A moment bootstrap for the attractive Hubbard model on the square lattice with diagonal bonds at n = 1

Spin-½ electrons move on an infinite two-dimensional lattice. The bond vectors, in the lattice basis, are of two types:
  α (sides): (1,0), (0,1), with t = 1
  β (diagonals): (1,1), (1,−1), with t = −0.5
Each site has eight bonds.

  H = −Σ_bonds t T_ij + Σ_sites U d_i,

with T_ij = Σ_σ (c†_iσ c_jσ + h.c.), n_i = n_i↑ + n_i↓ and d_i = n_i↑ n_i↓. Here U = −3. There is n = 1 electron per site, and e is the ground-state energy per site. Which families of operators raise the lower bound on e most?

Bounds on e are rounded outwards (lower ones down, upper ones up). Gaps and percentages come from the rounded bounds.

For any operators O_a, the matrix ⟨O_a† O_b⟩ is positive semidefinite. The expectation values (moments) of a ground state averaged over the symmetries of H obey this. So the least energy of all symmetric moments that do, and that have the given density, is a lower bound, which a sum of squares certifies. Sites are named by position, so 10 is the site at (1,0). The equation of motion
  [c↑(11), H] = 0.5 [c↑(00) + c↑(02) + c↑(20) + c↑(22)] − [c↑(01) + c↑(10) + c↑(12) + c↑(21)] − 3 n↓(11) c↑(11)
suggests which O to try.

Positive density matrices on single bonds, kept throughout, give e ≥ −6.7967. At that optimum the amplitudes g = ⟨c†_i↑ c_j↑⟩ around a site have Σg² = 8 × 0.4961² ≈ 1.969, above Pauli's limit ⟨n↑⟩(1 − ⟨n↑⟩) = 0.500 × 0.500 ≈ 0.250. Operators are taken from windows: those of radius 0 to 3, counted in bonds, around the sites 00 01 10 hold 3, 15, 35 and 63 sites. Taking as O every c_i and c†_i in the largest window gives −3.2012. That optimum has Σg² = 4 × 0.196² + 4 × 0.048² ≈ 0.163. The site is empty, spin up, spin down or doubly occupied with probabilities 0.480, 0.020, 0.020 and 0.480, for which Cauchy–Schwarz allows 0.020(√0.480 + √0.480)² ≈ 0.038, so no state has these moments. Adding b_iσ = (2n_i,−σ − 1)c_iσ gives −2.7369. With windows of radius 0, 1, 2 and 3 this bound is −4.0900, −2.8213, −2.7537 and −2.7369.

Upper bounds come from trial states. Uncorrelated sites, filled at random so as to minimize just the on-site terms, have energy −1.5. A BCS state (on-site pair amplitudes up to 0.29) gives e ≤ −2.5423. Separate strips holding 3/4 of the bonds, in matrix-product states of bond dimension 50, give e ≤ −2.4140. A gap is the distance from a lower bound to −2.5423, relative to the energy −1.5 + 2.5423 = 1.0423 gained over the uncorrelated sites.

Each round now tries every remaining family and keeps the best. One-site operators fill the window of radius 1, and the others that of radius 0, which has 3 bonds. Here a pair i, j is a bond; a triple i, j, k is any three connected sites; ñ_i = n_i − 1; S is the spin. Adjoints and all spin components are included. The 4-site ρ is the density matrix of the sites 00 01 10 11. A ground state also has ⟨[H, O]⟩ = 0, which is tried for number-conserving O of low degree whose equation needs no new moments. Each entry is the rise of the rounded lower bound, in percent of the distance 0.1946 from −2.7369 to the upper bound, and 0 stands for anything under 0.05.
family | new moments at first | round 1 | round 2 | round 3 | round 4 | round 5 | round 6
{n_i, n_i², S_i, c†_i c_j} | 60 | 0 | 0.1 | 0 | 0 | 0 | 0
{c_i c_i, c_i c_j} | 21 | 0 | 0 | 0 | 0 | 0 | 0
ñ_i c_j | 145 | 5.5 | kept | kept | kept | kept | kept
S_i c_j | 146 | 4.7 | 4.5 | 2.2 | kept | kept | kept
c†_i c_j c_j | 148 | 1.5 | 1.8 | 0.8 | 1.8 | kept | kept
S_i S_j | 2 | 0 | 0 | 0 | 0 | 0 | 0
S_i b_j | 146 | 4.9 | 2.4 | 0.4 | 1.6 | 1.1 | kept
ñ_i b_j | 145 | 4.2 | 5.7 | kept | kept | kept | kept
c_i c_j c_k | 3 | 0 | 0 | 0 | 0 | 0 | 0
4-site ρ | 157 | 0 | 0.5 | 0.1 | 0.7 | 0.8 | 0.5
⟨[H, O]⟩ = 0 | 0 | no equations | no equations | no equations | no equations | 0.6 | 0.8
Once S_i c_j is in, the gain from S_i b_j grows from 0.4% to 1.6%.

In the ladder each row adds to those above it. The last columns are some uncertified means at one optimum. Sums and limits use their unrounded values.
added | moments | largest matrix | seconds for this solve alone | lower bound | gap | d_i | T_ij on α | T_ij on β | S_i·S_j on α | S_i·S_j on β | Σg² | its Cauchy–Schwarz limit
bonds only | 18 | 4 | <0.1 | −6.7967 | 408% | 0.281 | 1.985 | −1.985 | −0.328 | −0.328 | 1.969 | 0.246
c_i | 51 | 63 | 0.1 | −3.2012 | 63% | 0.480 | 0.784 | −0.192 | −0.030 | −0.007 | 0.163 | 0.038
b_i | 117 | 126 | 0.7 | −2.7369 | 19% | 0.380 | 0.700 | −0.198 | −0.071 | −0.030 | 0.132 | 0.183
ñ_i c_j | 262 | 132 | 1 | −2.7261 | 18% | 0.373 | 0.709 | −0.190 | −0.078 | −0.033 | 0.135 | 0.190
ñ_i b_j | 403 | 138 | 1 | −2.7150 | 17% | 0.368 | 0.712 | −0.187 | −0.039 | −0.013 | 0.135 | 0.194
S_i c_j | 549 | 144 | 2 | −2.7107 | 16% | 0.367 | 0.711 | −0.187 | −0.038 | −0.007 | 0.135 | 0.195
c†_i c_j c_j | 695 | 150 | 3 | −2.7071 | 16% | 0.365 | 0.708 | −0.196 | −0.039 | −0.007 | 0.135 | 0.197
S_i b_j | 829 | 156 | 2 | −2.7050 | 16% | 0.364 | 0.708 | −0.196 | −0.040 | −0.006 | 0.135 | 0.198
⟨[H, O]⟩ = 0 | 829 | 156 | 2 | −2.7034 | 15% | 0.364 | 0.708 | −0.194 | −0.040 | −0.007 | 0.135 | 0.198
all the others at once | 1017 | 156 | 4 | −2.7022 | 15% | 0.364 | 0.709 | −0.193 | −0.041 | −0.007 | 0.135 | 0.198
A spin with eight neighbours has Σ_j S_i·S_j ≥ −2.5. In the row 'c_i', a site holds a spin with probability 0.040, which allows −0.100, yet the sum is −0.149. The later rows respect this to 0.01.

From the bound −2.7034 after round 6, leaving out c_i costs 0.9850; b_i costs 0.2594; ñ_i c_j costs 0.0113; S_i c_j costs 0.0094; c†_i c_j c_j costs 0.0042; ñ_i b_j costs 0.0037; S_i b_j costs 0.0026; ⟨[H, O]⟩ = 0 costs 0.0016.

The gap 0.1599 of the best bound splits among the terms of H by the difference of their uncertified means:
term | coefficient per site | mean in the bound | in the best trial state | part of the gap
d_i | −3 | 0.3638 | 0.3328 | 0.093
T_ij on α bonds | −2 | 0.7090 | 0.6744 | 0.069
T_ij on β bonds | 1 | −0.1929 | −0.1953 | −0.002

Result: −2.7022 ≤ e ≤ −2.5423, a gap of 15%.